# A lower bound from separate bonds, with squares for the couplings between them: 5 electrons in 5 orbitals of H₃C···CH₃···CH=CH₂ with C1 2.72 Å from C5 and 1.62 Å from C9

The reacting complex H₃C···CH₃···CH=CH₂, with C1 2.72 Å from C5 and 1.62 Å from C9, in a straight line. Bond lengths in Å: C1–H3 1.08. We keep 5 electrons in 5 atom-centred combinations of ROHF/6-31G orbitals of the doublet, and freeze the other 28. They are 1 = sp(C1→H3), 2 = s(H3), 3 = sp(C1→C9), 4 = sp(C9→C1), 5 = sp(C5). Only the Coulomb integrals (pp|qq) and the larger exchange integrals (pq|pq) are kept, and the mean field of the others is included in h. Off-diagonal elements of h that are smaller than 20 millihartree are dropped.

H = Σ h_pq E_pq + ½ Σ (pq|rs) (E_pq E_rs − δ_qr E_ps), where E_pq = a†_p↑ a_q↑ + a†_p↓ a_q↓. It is defined by these rounded integrals, in units of 5 millihartree, with h_pq = h_qp and (pq|rs) = (qp|rs) = (rs|pq). Any others are zero.
h11 = −427, h22 = −338, h33 = −416, h44 = −337, h55 = −244, h12 = −82, h13 = −9, h14 = −12, h23 = −12, h24 = −9, h34 = −73, h35 = 13, h45 = −4
(11|11) = 157, (11|22) = 98, (11|33) = 128, (11|44) = 71, (11|55) = 46, (22|22) = 165, (22|33) = 76, (22|44) = 52, (22|55) = 44, (33|33) = 151, (33|44) = 92, (33|55) = 42, (44|44) = 158, (44|55) = 29, (55|55) = 120
(13|13) = 13

Proved bounds are rounded outwards, the gaps between them come from the printed numbers, and a number after “at most” is rounded up. Means, estimates and other approximate numbers below are rounded one at a time, so a list of them can miss its exact total in the last digit, and one that shows as zero may just be small. The bounds and gains that are used to compare choices come from unrounded coefficients, so a proof with rounded ones can differ from them. Choices that are combined are tuned again together, so their gains do not simply add.

The aim is to bound the lowest energy E of 5 electrons from below, while solving nothing larger than two orbitals. Write E12 for E_pq with p = 1 and q = 2, n1 = E11, T12 = E12 + E21, d1 = n1 (n1 − 1)/2 for double occupation, and |X|² = X†X.

An exchange integral K = (pq|pq) contributes −½ K n_p n_q − 2K S_p·S_q + K P_pq to H, where S_p is the spin in orbital p and P_pq = (E_pq² + E_qp²)/2 moves a pair. Between fragments, count its first term as part of the Coulomb repulsion.

## Choosing the fragments

Keep together pairs of orbitals that form bonds in the Hartree–Fock state, and give each fragment the number of electrons that it has there, rounded:
A: orbitals 1 and 2, joined by h12 = −82, with two electrons
B: orbitals 3 and 4, joined by h34 = −73, with two electrons
C: orbital 5, with one electron
Solving each bond in the mean field of the rest gives occupations near m = (1.1, 0.9, 1, 1, 1). The potential that these put on each orbital from the other fragments is (238.5, 172, 244.05, 153.9, 161.2). Measure each fragment's excess of electrons Q, and each bond's dipole D, from them:
QA = n1 + n2 − 2, QB = n3 + n4 − 2, QC = n5 − 1
DA = (n1 − n2)/2 − 0.1, DB = (n3 − n4)/2

Then, with the mean field's double counting as the constant,
H = −488.15 + HA + HB + HC + W − 9 T13 − 12 T14 − 12 T23 − 9 T24 + 13 T35 − 4 T45 − 26 S1·S3 + 13 P13
HA = −188.5 n1 − 166 n2 + 157 d1 + 165 d2 + 98 n1 n2 − 82 T12
HB = −171.95 n3 − 183.1 n4 + 151 d3 + 158 d4 + 92 n3 n4 − 73 T34
HC = −82.8 n5 + 120 d5
W = 80.125 QA QB + 45 QA QC + 37.25 QA DB + 35.5 QB QC + 32.25 QB DA + 2 QC DA + 13 QC DB + 26.5 DA DB

## A trial state

Each bond's lowest singlet comes from a 3 × 3 matrix. With the electrons created in the order of their orbitals, up before down, the fragments' states are close to
φA = 48|20⟩ + 50|↑↓⟩ − 50|↓↑⟩ + 36|02⟩, with ⟨HA⟩ ≈ −393.42 and ⟨DA²⟩ ≈ 0.41
φB = 39|20⟩ + 50|↑↓⟩ − 50|↓↑⟩ + 42|02⟩, with ⟨HB⟩ ≈ −381.23 and ⟨DB²⟩ ≈ 0.40
φC = |↑⟩, with ⟨HC⟩ ≈ −82.80
From the unrounded means, their product Φ has an energy of about −1345.62. Mixing in a little of what the couplings do to it, in amounts that are tuned numerically with the whole of H, gives
ψ = (1 − 0.07 DA DB + 0.02 E14 + 0.03 E23 + 0.02 E31 + 0.03 E32 − 0.06 E35 + 0.03 E41 + 0.04 E45 − 0.05 E53) Φ
and summing exactly over its determinants shows that E ≤ −1347.10.

## A first bound

Each T lies between −2 and 2, so the hops between fragments contribute at least −118. Each P_pq − 2 S_p·S_q is at least −1, as its two parts act on different occupations, so the exchange contributes at least −13. W has only cross terms, and since 2xy ≥ −x² − y², it becomes a sum of squares once enough of each Q² and D² is added. What is added is subtracted from that fragment's Hamiltonian. The amounts are tuned numerically. A Q² costs nothing so long as the fragment still prefers its own number of electrons, but a D² costs its mean value, so the tuning keeps those small.

Completing squares exactly, with the last Q eliminated, confirms that
W + 95.4 QA² + 92.4 QB² + 44.7 QC² + 18.7 DA² + 19.2 DB² ≥ 0.
Subtract from each fragment's Hamiltonian all the terms that were added for it to complete squares, and also μQ, with μ = −9, which changes nothing as the Q add up to zero. Its lowest levels with each number of electrons, rounded down, are then these.

| fragment | 0 | 1 | 2 | 3 | 4 |
| --- | --- | --- | --- | --- | --- |
| A | −399.79 | −369.05 | −401.22 | −349.10 | −358.79 |
| B | −387.60 | −356.94 | −389.15 | −355.31 | −384.70 |
| C | −53.70 | −82.80 | −81.30 | none | none |

Adding the lowest of each gives E ≥ −488.15 − 118 − 13 − 401.22 − 389.15 − 82.8 = −1492.32.

The lower bound is at most 145.22 below the upper bound. Evaluating each nonnegative part in ψ shows where that slack lies.

| part | slack |
| --- | --- |
| the bound on the hops | 115.78 |
| the bound on the exchange | 13.00 |
| the quadratic form | 15.24 |
| fragment A, above its lowest level | 0.39 |
| fragment B, above its lowest level | 0.66 |
| fragment C, above its lowest level | 0.15 |

## What to improve

The couplings lower the energy from Φ to ψ by only about 1.48, as they act at second order, while this bound pays for them at first order. The cure is to use squares whose large part gives zero on Φ.

For the hops, it may help to use each bond's bonding and antibonding orbitals, which are nearly full and nearly empty unless the bond is stretched. Name them after the bond, with a star for antibonding. Before normalizing, simple ones are
A = (1, 1) and A* = (1, −1) on orbitals 1 and 2, with ⟨nA*⟩ ≈ 0.02 in φA
B = (1, 1) and B* = (1, −1) on orbitals 3 and 4, with ⟨nB*⟩ ≈ 0.02 in φB
Between the normalized orbitals, the hops are
−21 T(A, B) + 3 T(A*, B*) + (9/√2) T(B, 5) + (17/√2) T(B*, 5)

With the best coefficients, better squares would gain this much (computed, not proved).

| better squares for | gain |
| --- | --- |
| the hops as they stand | 54.24 |
| the hops in terms of bonding and antibonding orbitals | 105.93 |
| the exchange | 10.34 |
| the dipoles | 14.84 |

Combined with the exchange and the dipoles, the two ways of treating the hops would gain about 88.24 and 134.47 in all, when tuned together. Treat the hops in terms of bonding and antibonding orbitals, the exchange and the dipoles.

Besides rounding, two things can make a proof fall short: its tuning leaves safety margins, and it doesn't split a coupling between two fragments if either unrounded part would be under a fifth of it.

## Squares for the hops that Pauli's principle blocks

A hop τ T between two nearly full orbitals p and q can hardly act. Summing over spin, |α a_p† − τ a_q†|²/α = τ T_pq + α (2 − n_p) + (τ²/α)(2 − n_q), in which both new terms nearly vanish on Φ. Between two nearly empty orbitals, use |α a_p + τ a_q|²/α in the same way. With α tuned, and rounding up,
−21 T(A, B) + 20.81(2 − nA) + 21.2(2 − nB) ≥ 0
3 T(A*, B*) + 3 nA* + 3 nB* ≥ 0

## Squares for the charge transfer

Let [Q > 0] and [Q < 0] project on too many and too few electrons in the fragment of orbital p. Removing an electron from p either starts from Q > 0 or ends at Q < 0, so, summing over spin,
|α a_p [Q > 0] + τ a_q|²/α + |α′ a_p† [Q < 0] − τ a_q†|²/α′ = τ T_pq + α n_p [Q > 0] + (τ²/α) n_q + α′ (2 − n_p) [Q < 0] + (τ²/α′)(2 − n_q).
The terms with α and α′ act only on ionized fragments, whose levels have room to come down. A hop's coefficient can be split into a part τ for each of its ends, to use the room in both fragments. With tuned values, and rounding up,
(6/√2) T(B, 5) + 16 nB [QB > 0] + 1.13 n5 + 23(2 − nB) [QB < 0] + 0.79(2 − n5) ≥ 0
(3/√2) T(B, 5) + 11 n5 [QC > 0] + 0.41 nB + 2.3(2 − n5) [QC < 0] + 1.96(2 − nB) ≥ 0
(7/√2) T(B*, 5) + 27 nB* [QB > 0] + 0.91 n5 + 19(2 − nB*) [QB < 0] + 1.29(2 − n5) ≥ 0
(10/√2) T(B*, 5) + 7.36 n5 [QC > 0] + 6.8 nB* + 38(2 − n5) [QC < 0] + 1.32(2 − nB*) ≥ 0

## Squares for the exchange

The spin S_p of one orbital in a bond turns the bond's singlet into its triplet. So does the anti-Hermitian spin current S_pq − S_qp, where S_pq = ½ a_p† σ a_q with σ the Pauli matrices. A combination Y of the two annihilates the singlet if, apart from its sign, the current's coefficient is the covalent amplitude divided by the sum of the ionic ones. Rounding that gives
Y1 = S1 − 0.6(S12 − S21)

For a spin S_r in another fragment, summing over components, |α Y_p + ½ τ S_r|²/α = τ S_p·S_r + α |Y_p|² + (τ²/4α) S_r², and α can grow until an excited level of p's fragment comes down to its ground state. With tuned values, and rounding up,
−26 S1·S3 + 78|Y1|² + 2.17 S3² ≥ 0

Removing a pair from orbital p, with b_p = a_p↓ a_p↑, either starts from Q > 0 in its fragment or ends at Q < −1. With brackets for the projectors on these, and e_p = 1 − n_p + d_p for an empty orbital, the squares |α b_p [Q > 0] + τ b_q|²/α + |α′ b_p† [Q < −1] + τ b_q†|²/α′ give, after rounding up,
13 P13 + 88 d1 [QA > 0] + 1.93 d3 + 118 e1 [QA < −1] + 1.44 e3 ≥ 0

## Squares for the dispersion

Give half of each product of two dipoles to each of its bonds. The terms of W with a dipole are then Σ D V, where the fields are
VA = 32.25 QB + 2 QC + 13.25 DB
VB = 37.25 QA + 13 QC + 13.25 DA
D doesn't vanish on a bond's state φ, but the anti-Hermitian current E_pq − E_qp excites φ in nearly the same way. So R = D + y (E_pq − E_qp) nearly annihilates it, when y minimizes the length of Rφ:
RA = DA − 0.41(E12 − E21), with ⟨|RA|²⟩ ≈ 0.001 in φA
RB = DB − 0.4(E34 − E43), with ⟨|RB|²⟩ ≈ 0.001 in φB
The current drops out of the cross term of the square w |R + V/2w|² = w |R|² + D V + V²/4w, because it commutes with V. That replaces D V by −V²/4w, a polarization energy, and subtracts w |R|² from the bond's Hamiltonian. So w can grow until that brings one of the bond's other levels down to φ. Tuning all the coefficients together gives w = 63.8 for A and w = 58.8 for B. What is left of W is its terms with two Q, which we call W′.

## The improved bound

Completing squares exactly, with the last Q eliminated, confirms that
W′ − VA²/255.2 − VB²/235.2 + 57.5 QA² + 45.8 QB² + 1.4 DA² + 1.4 DB² ≥ 0.
Subtract from each fragment's Hamiltonian all the terms that were added for it to complete squares, and also μQ, with μ = −1, which changes nothing as the Q add up to zero. Its lowest levels with each number of electrons, rounded down, are then these.

| fragment | 0 | 1 | 2 | 3 | 4 |
| --- | --- | --- | --- | --- | --- |
| A | −392.28 | −381.57 | −394.92 | −393.23 | −317.66 |
| B | −319.60 | −387.48 | −388.04 | −385.60 | −322.65 |
| C | −85.76 | −86.92 | −85.40 | none | none |

Adding the lowest of each gives E ≥ −488.15 − 394.92 − 388.04 − 86.92 = −1358.03.

The lower bound is at most 10.93 below the upper bound. Evaluating each nonnegative part in ψ shows where that slack lies.

| part | slack |
| --- | --- |
| the squares for T(A, B) | 0.92 |
| the squares for T(A*, B*) | 0.16 |
| the squares for T(B, 5) | 2.57 |
| the squares for T(B*, 5) | 3.91 |
| the squares for S1·S3 | 0.99 |
| the squares for P13 | 0.66 |
| the square with RA | 0.14 |
| the square with RB | 0.14 |
| the quadratic form | 0.59 |
| fragment A, above its lowest level | 0.38 |
| fragment B, above its lowest level | 0.45 |
| fragment C, above its lowest level | 0.01 |
| rounding of the total and of the rows above | 0.01 |

## Result

So −1358.03 ≤ E ≤ −1347.10 is proved for this Hamiltonian. The window is 10.93 wide (about 55 millihartree). Diagonalizing in floating point gives E ≈ −1347.43, which isn't part of the proof.

# The same method for 8 electrons in 7 orbitals of ethenethiol with its C2–S bond stretched to 3.05 Å

Ethenethiol (C₂H₄S, SMILES C=CS, with its heavy atoms numbered from the left), with its C2–S bond stretched from 1.75 to 3.05 Å. Bond lengths in Å: C1–C2 1.32; C1–H4 1.08. We keep 8 electrons in 7 atom-centred combinations of RHF/6-31G* orbitals, and freeze the other 24. They are 1 = sp(C1→H4), 2 = s(H4), 3 = pz(C1), 4 = pz(C2), 5 = pz(S), 6 = sp(C2→S), 7 = p(S→C2). Only the Coulomb integrals (pp|qq) and the larger exchange integrals (pq|pq) are kept, and the mean field of the others is included in h. Off-diagonal elements of h that are smaller than 20 millihartree are dropped.

H = Σ h_pq E_pq + ½ Σ (pq|rs) (E_pq E_rs − δ_qr E_ps), where E_pq = a†_p↑ a_q↑ + a†_p↓ a_q↓. It is defined by these rounded integrals, in units of 10 millihartree, with h_pq = h_qp and (pq|rs) = (qp|rs) = (rs|pq). Any others are zero.
h11 = −261, h22 = −209, h33 = −241, h44 = −230, h55 = −200, h66 = −239, h77 = −208, h12 = −42, h16 = −9, h17 = 2, h26 = 3, h34 = −15, h67 = −8
(11|11) = 82, (11|22) = 51, (11|33) = 61, (11|44) = 32, (11|55) = 13, (11|66) = 31, (11|77) = 15, (22|22) = 83, (22|33) = 38, (22|44) = 23, (22|55) = 13, (22|66) = 23, (22|77) = 14, (33|33) = 61, (33|44) = 34, (33|55) = 13, (33|66) = 32, (33|77) = 15, (44|44) = 62, (44|55) = 17, (44|66) = 55, (44|77) = 20, (55|55) = 46, (55|66) = 19, (55|77) = 40, (66|66) = 63, (66|77) = 23, (77|77) = 45
(13|13) = 6, (46|46) = 4, (57|57) = 3

The aim is to bound the lowest energy E of 8 electrons from below, while solving nothing larger than two orbitals.

## Choosing the fragments

Keep together pairs of orbitals that form bonds in the Hartree–Fock state, and give each fragment the number of electrons that it has there, rounded:
A: orbitals 1 and 2, joined by h12 = −42, with two electrons
B: orbitals 3 and 4, joined by h34 = −15, with two electrons
C: orbital 5, with two electrons
F: orbitals 6 and 7, joined by h67 = −8, with two electrons
Solving each bond in the mean field of the rest gives occupations near m = (1.1, 0.9, 1, 1, 2, 0.9, 1.1). The potential that these put on each orbital from the other fragments is (160.4, 123.1, 169.3, 159.6, 115.45, 177.8, 141.1). Measure each fragment's excess of electrons Q, and each bond's dipole D, from them:
QA = n1 + n2 − 2, QB = n3 + n4 − 2, QC = n5 − 2, QF = n6 + n7 − 2
DA = (n1 − n2)/2 − 0.1, DB = (n3 − n4)/2, DF = (n6 − n7)/2 + 0.1

Then, with the mean field's double counting as the constant,
H = −581.13 + HA + HB + HC + HF + W − 9 T16 + 2 T17 + 3 T26 − 12 S1·S3 + 6 P13 − 8 S4·S6 + 4 P46 − 6 S5·S7 + 3 P57
HA = −100.6 n1 − 85.9 n2 + 82 d1 + 83 d2 + 51 n1 n2 − 42 T12
HB = −71.7 n3 − 70.4 n4 + 61 d3 + 62 d4 + 34 n3 n4 − 15 T34
HC = −84.55 n5 + 46 d5
HF = −61.2 n6 − 66.9 n7 + 63 d6 + 45 d7 + 23 n6 n7 − 8 T67
W = 37.75 QA QB + 13 QA QC + 20.75 QA QF + 20.5 QA DB + 12.5 QA DF + 15 QB QC + 30 QB QF + 14.5 QB DA + 25 QB DF + 28.75 QC QF − 4 QC DB − 19.5 QC DF + 4.5 QF DA − 13 QF DB + 11 DA DB + 7 DA DF − 16 DB DF

## A trial state

Each bond's lowest singlet comes from a 3 × 3 matrix. With the electrons created in the order of their orbitals, up before down, the fragments' states are close to
φA = 48|20⟩ + 50|↑↓⟩ − 50|↓↑⟩ + 36|02⟩, with ⟨HA⟩ ≈ −206.14 and ⟨DA²⟩ ≈ 0.41
φB = 33|20⟩ + 50|↑↓⟩ − 50|↓↑⟩ + 31|02⟩, with ⟨HB⟩ ≈ −127.37 and ⟨DB²⟩ ≈ 0.29
φC = |2⟩, with ⟨HC⟩ ≈ −123.10
φF = 15|20⟩ + 50|↑↓⟩ − 50|↓↑⟩ + 33|02⟩, with ⟨HF⟩ ≈ −112.82 and ⟨DF²⟩ ≈ 0.19
From the unrounded means, their product Φ has an energy of about −1150.56. Mixing in a little of what the couplings do to it, in amounts that are tuned numerically with the whole of H, gives
ψ = (1 − 0.07 DA DB − 0.06 DA DF + 0.14 DB DF + 0.07 E16 − 0.05 E26 + 0.06 E61 + 0.02 E62 − 0.04 E71) Φ
and summing exactly over its determinants shows that E ≤ −1151.95.

## A first bound

Each T lies between −2 and 2, so the hops between fragments contribute at least −28. Each P_pq − 2 S_p·S_q is at least −1, as its two parts act on different occupations, so the exchange contributes at least −13.

Completing squares exactly, with the last Q eliminated, confirms that
W + 45.2 QA² + 26.7 QB² + 23.6 QC² + 22.2 QF² + 7.7 DA² + 21.4 DB² + 22.3 DF² ≥ 0.
Subtract from each fragment's Hamiltonian all the terms that were added for it to complete squares, and also μQ, with μ = −14, which changes nothing as the Q add up to zero. Its lowest levels with each number of electrons, rounded down, are then these.

| fragment | 0 | 1 | 2 | 3 | 4 |
| --- | --- | --- | --- | --- | --- |
| A | −208.88 | −196.97 | −209.35 | −171.05 | −156.88 |
| B | −134.80 | −132.12 | −135.25 | −116.75 | −104.00 |
| C | −122.40 | −122.15 | −123.10 | none | none |
| F | −117.03 | −114.08 | −119.41 | −118.66 | −117.23 |

Adding the lowest of each gives E ≥ −581.13 − 28 − 13 − 209.35 − 135.25 − 123.1 − 119.41 = −1209.24.

The lower bound is at most 57.29 below the upper bound.

| part | slack |
| --- | --- |
| the bound on the hops | 25.95 |
| the bound on the exchange | 13.00 |
| the quadratic form | 13.72 |
| fragment A, above its lowest level | 0.49 |
| fragment B, above its lowest level | 1.71 |
| fragment C, above its lowest level | 0.00 |
| fragment F, above its lowest level | 2.42 |

## What to improve

The couplings lower the energy from Φ to ψ by only about 1.39, as they act at second order, while this bound pays for them at first order.

For the hops, it may help to use each bond's bonding and antibonding orbitals, which are nearly full and nearly empty unless the bond is stretched. Before normalizing, simple ones are
A = (1, 1) and A* = (1, −1) on orbitals 1 and 2, with ⟨nA*⟩ ≈ 0.02 in φA
B = (1, 1) and B* = (1, −1) on orbitals 3 and 4, with ⟨nB*⟩ ≈ 0.09 in φB
F = (3, 4) and F* = (4, −3) on orbitals 6 and 7, with ⟨nF*⟩ ≈ 0.23 in φF
Between the normalized orbitals, the hops are
−(10/√50) T(A, F) − (30/√50) T(A, F*) − (28/√50) T(A*, F) − (54/√50) T(A*, F*)

With the best coefficients, better squares would gain this much (computed, not proved).

| better squares for | gain |
| --- | --- |
| the hops as they stand | 10.96 |
| the hops in terms of bonding and antibonding orbitals | 21.06 |
| the exchange | 8.77 |
| the dipoles | 13.41 |

Combined with the exchange and the dipoles, the two ways of treating the hops would gain about 35.36 and 41.36 in all, when tuned together. Treat the hops in terms of bonding and antibonding orbitals, the exchange and the dipoles.

## Squares for the hops that Pauli's principle blocks

With α tuned, and rounding up,
−(10/√50) T(A, F) + 2.8(2 − nA) + 0.72(2 − nF) ≥ 0
−(54/√50) T(A*, F*) + 20.6 nA* + 2.84 nF* ≥ 0

Bond F doesn't fit that premise well: 2 − nF and nF* both have a mean of about 0.23 in Φ, so its terms don't nearly vanish, and its squares, though still valid, can leave more slack.

## Squares for the charge transfer

With tuned values, and rounding up,
−(30/√50) T(A, F*) + 10 nA [QA > 0] + 1.8 nF* + 10.7(2 − nA) [QA < 0] + 1.69(2 − nF*) ≥ 0
−(28/√50) T(A*, F) + 13 nA* [QA > 0] + 1.21 nF + 7.34(2 − nA*) [QA < 0] + 2.14(2 − nF) ≥ 0

## Squares for the exchange

The spin S_p of one orbital in a bond turns the bond's singlet into its triplet. So does the anti-Hermitian spin current S_pq − S_qp, where S_pq = ½ a_p† σ a_q with σ the Pauli matrices. A combination Y of the two annihilates the singlet if, apart from its sign, the current's coefficient is the covalent amplitude divided by the sum of the ionic ones. Rounding that gives
Y1 = S1 − 0.6(S12 − S21)
Y4 = S4 + 0.78(S34 − S43)

The spin of a filled or empty orbital gives zero on Φ as it is, so there Y_p = S_p. With tuned values, and rounding up,
−12 S1·S3 + 11.5|Y1|² + 3.14 S3² ≥ 0
−8 S4·S6 + 7.63|Y4|² + 2.1 S6² ≥ 0
−6 S5·S7 + 4.07 S5² + 2.22 S7² ≥ 0

Removing a pair from orbital p, with b_p = a_p↓ a_p↑, either starts from Q > 0 in its fragment or ends at Q < −1. With brackets for the projectors on these, and e_p = 1 − n_p + d_p for an empty orbital, the squares |α b_p [Q > 0] + τ b_q|²/α + |α′ b_p† [Q < −1] + τ b_q†|²/α′ give
4 P13 + 8.8 d1 [QA > 0] + 1.82 d3 + 40 e1 [QA < −1] + 0.4 e3 ≥ 0
2 P13 + 14 d3 [QB > 0] + 0.29 d1 + 1.3 e3 [QB < −1] + 3.1 e1 ≥ 0
4 P46 + 16 d6 [QF > 0] + d4 + 16 e6 [QF < −1] + e4 ≥ 0
3 P57 + 10 e5 [QC < −1] + 0.9 e7 ≥ 0

## Squares for the dispersion

The terms of W with a dipole are then Σ D V, where the fields are
VA = 14.5 QB + 4.5 QF + 5.5 DB + 3.5 DF
VB = 20.5 QA − 4 QC − 13 QF + 5.5 DA − 8 DF
VF = 12.5 QA + 25 QB − 19.5 QC + 3.5 DA − 8 DB
D doesn't vanish on a bond's state φ, but the anti-Hermitian current E_pq − E_qp excites φ in nearly the same way. So R = D + y (E_pq − E_qp) nearly annihilates it, when y minimizes the length of Rφ:
RA = DA − 0.41(E12 − E21), with ⟨|RA|²⟩ ≈ 0.001 in φA
RB = DB − 0.32(E34 − E43), with ⟨|RB|²⟩ ≈ 0.000 in φB
RF = DF − 0.23(E67 − E76), with ⟨|RF|²⟩ ≈ 0.014 in φF
Tuning all the coefficients together gives w = 32 for A, w = 27.2 for B and w = 24.8 for F.

## The improved bound

Completing squares exactly, with the last Q eliminated, confirms that
W′ − VA²/128 − VB²/108.8 − VF²/99.2 + 23 QA² + 24.5 QB² + 20.5 QC² + 16.8 QF² + 3.2 DA² + 3.4 DB² + 3.6 DF² ≥ 0.
Subtract from each fragment's Hamiltonian all the terms that were added for it to complete squares, and also μQ, with μ = −14.7, which changes nothing as the Q add up to zero. Its lowest levels with each number of electrons, rounded down, are then these.

| fragment | 0 | 1 | 2 | 3 | 4 |
| --- | --- | --- | --- | --- | --- |
| A | −206.54 | −208.26 | −208.80 | −208.30 | −163.25 |
| B | −130.10 | −130.88 | −131.42 | −130.23 | −110.62 |
| C | −121.40 | −122.81 | −123.10 | none | none |
| F | −122.89 | −117.11 | −124.31 | −123.95 | −121.99 |

Adding the lowest of each gives E ≥ −581.13 − 208.8 − 131.42 − 123.1 − 124.31 = −1168.76.

The lower bound is at most 16.81 below the upper bound.

| part | slack |
| --- | --- |
| the squares for T(A, F) | 0.28 |
| the squares for T(A, F*) | 2.67 |
| the squares for T(A*, F) | 2.09 |
| the squares for T(A*, F*) | 0.89 |
| the squares for S1·S3 | 1.69 |
| the squares for P13 | 0.91 |
| the squares for S4·S6 | 1.24 |
| the squares for P46 | 0.35 |
| the squares for S5·S7 | 1.32 |
| the squares for P57 | 0.03 |
| the square with RA | 0.04 |
| the square with RB | 0.24 |
| the square with RF | 0.49 |
| the quadratic form | 2.48 |
| fragment A, above its lowest level | 0.28 |
| fragment B, above its lowest level | 0.77 |
| fragment C, above its lowest level | 0.00 |
| fragment F, above its lowest level | 1.04 |

## Result

So −1168.76 ≤ E ≤ −1151.95 is proved for this Hamiltonian. The window is 16.81 wide (about 168 millihartree). Diagonalizing in floating point gives E ≈ −1152.45, which isn't part of the proof.